A donor in a prolate valley and a magnetic field

The masses along x, y and z are 1, 1 and 20. In effective atomic units H = ½(p_x + A_x)² + ½(p_y + A_y)² + 0.025p_z² − 1/r, with A = 0.025(−y, x, 0) for a field B = 0.05. Enclose E, the second level with L_z = m = 0 and odd parity under z → −z, in the 3D continuum.

Bounds are rounded outwards (lower ones down, upper ones up), and each ε up to which W ≥ 0 is proved is rounded down. Gaps and percentages come from the printed numbers.

Without the attraction the spectrum starts at E₀ = 0.025, the lowest Landau level.

Lowering every inverse mass to 0.05 and dropping the harmonic term leaves a Coulomb level with n = 3, so E ≥ −1/(2·0.05·3²) ≥ −1.1112.

To prove E ≥ ε, show that H − ε has at most one negative eigenvalue. For a share t of the kinetic energy, write H − ε = [t(p² + λ²)/2 − 1/r] + W. The bracket is diagonal in the Sturmians, which are Coulomb functions with the common exponent λ and ⟨1/r⟩ = 1. Its entries are tλn − 1, with n = radial nodes + ℓ + 1, so only the first few are negative. W is a sum of squares ‖Xψ‖². Projecting each Xψ on a few Sturmians can only lower it, and leaves a finite matrix (Bazley–Fox).

Take t = 0.05, λ = 5.2 and ε = −0.6523, so that W = 0.475|p_x − ip_y − 0.025i(x − iy)|² + 0.000015625(x² + y²) + 0.00005 in this sector, where |X|² means X†X. Drop the last term, which is positive. Let c₁ to c₈ be ψ's coefficients on (nℓ) = 2p, 3p, 4p, 4f, 5p, 5f, 6p, 6f. The bracket is nonnegative on all others, and on these it gives
  −0.48c₁² − 0.22c₂² + 0.04c₃² + 0.04c₄² + 0.3c₅² + 0.3c₆² + 0.56c₇² + 0.56c₈².
Projected on n ≤ 4, the term in |p_x − ip_y − 0.025i(x − iy)|² adds
  1.873(c₁ + 0.3793c₂ − 0.3170c₃ + 0.9532c₄ − 0.1696c₅ + 0.3377c₆ + 4.122e-4 c₇ − 6.610e-4 c₈)²
  + 1.834(c₂ + 0.007347c₃ − 0.004412c₄ − 0.4539c₅ + 0.9036c₆ + 0.001099c₇ − 0.001762c₈)².
The term in x² + y² adds
  6.667e-7(c₁ − 1.500c₂ + 0.9487c₃ − 1.265c₄ − 0.2236c₅ + 0.4472c₆)²
  + 1.167e-6(c₂ − 1.897c₃ + 0.7228c₄ + 1.342c₅ − 1.406c₆ − 0.3381c₇ + 0.5421c₈)².
The sum has the diagonal 1.39, 1.88, 0.228, 1.74, 0.732, 2.01, 0.560, 0.560. Eliminating c₈ down to c₁ gives the pivots 0.560, 0.560, 2.01, 0.364, 1.56, 0.044, 0.033, −0.442. With only one negative pivot, E ≥ −0.6523.

Now every square is projected on n ≤ N + 1 and ℓ ≤ max ℓ + 1. The upper bound is Rayleigh–Ritz's on n ≤ N, with its own λ, and both are checked in interval arithmetic.
N | max ℓ | functions | λ | t | lower | upper | gap/binding | seconds, given λ
3 | 2 | 2 | 5.5 | 0.045 | −0.67 | −0.12 | 1.8 | 0.09
4 | 3 | 4 | 5 | 0.049 | −0.64 | −0.14 | 1.7 | 0.09
6 | 5 | 9 | 5 | 0.036 | −0.44 | −0.211 | 0.76 | 0.09
8 | 7 | 16 | 4 | 0.044 | −0.333 | −0.245 | 0.29 | 0.1
11 | 10 | 30 | 4 | 0.039 | −0.291 | −0.266 | 0.083 | 0.1
15 | 14 | 56 | 4 | 0.037 | −0.2790 | −0.2745 | 0.015 | 0.1
21 | 18 | 108 | 4 | 0.037 | −0.27716 | −0.27661 | 0.0018 | 0.1
29 | 22 | 198 | 5 | 0.024 | −0.276934 | −0.276865 | 2.3e-4 | 0.2
41 | 28 | 378 | 6 | 0.016 | −0.2769053 | −0.2769018 | 1.2e-5 | 0.5
56 | 36 | 684 | 8 | 0.0094 | −0.276903784 | −0.276903685 | 3.3e-7 | 2
λ and t are only roughly tuned in each row, so a row can do worse than an earlier bound. The binding energy obeys 0.301903685 ≤ E₀ − E ≤ 0.301903784, and relative gaps use its lower end. The earlier lower bounds fall short of the best upper one by 276% (heaviest mass) and 124% (the worked projection).

At N = 29 and ε = −0.276934, W = 0.488|p_x − ip_y − 0.025i(x − iy)|² + 0.0000075(x² + y²) + 0.013p_z² + 0.001334. Without the term in |p_x − ip_y − 0.025i(x − iy)|², the bound is −1.5; without x² + y², the bound is −0.276970; without p_z², the bound is −0.38.

Keeping only the lowest angular momenta, at N = 29 and the same λ, with t searched afresh:
max ℓ | its weight in ψ at N = 56 (uncertified) | lower | upper
1 | 0.6388 | −0.60 | −0.12
3 | 0.2205 | −0.43 | −0.193
5 | 0.0831 | −0.349 | −0.234
7 | 0.0344 | −0.307 | −0.256
9 | 0.0141 | −0.289 | −0.2678

At N = 29 and λ = 5, a small t leaves more Sturmians with tλn < 1, and a large t makes W ≥ 0 fail sooner:
t | 1/(tλ) | W ≥ 0 is proved up to ε = | lower
0.002 | 100 | −0.0001 | none found
0.006 | 33.3 | −0.0502 | none found
0.01 | 20.0 | −0.1003 | −0.276938
0.024 | 8.33 | −0.2756 | −0.276934
0.036 | 5.56 | −0.4259 | −0.426

The best Ritz function's moments (uncertified) are ⟨1/r⟩ ≈ 0.560, ⟨x² + y²⟩ ≈ 4.89, ⟨z²⟩ ≈ 2.17, ⟨p_x² + p_y²⟩ ≈ 0.313 and ⟨p_z²⟩ ≈ 5.00.

Other levels, bounded the same way:
sector | level | lower | upper | level − E ≥ | ≤
m = 0, even in z | 1 | −1.05094 | −1.05089 | −0.77404 | −0.77398
m = −1, even in z | 1 | −0.20497 | −0.20494 | 0.07193 | 0.07197
m = −1, odd in z | 1 | −0.15426 | −0.15425 | 0.12264 | 0.12266
m = 0, odd in z | 1 | −0.51206 | −0.51205 | −0.23516 | −0.23514

Varying B:
B | E₀ | binding at least | at most
0.015 | 0.0075 | 0.28580 | 0.28582
0.035 | 0.0175 | 0.29518 | 0.29519
0.05 | 0.025 | 0.30190 | 0.30191
0.07 | 0.035 | 0.31045 | 0.31046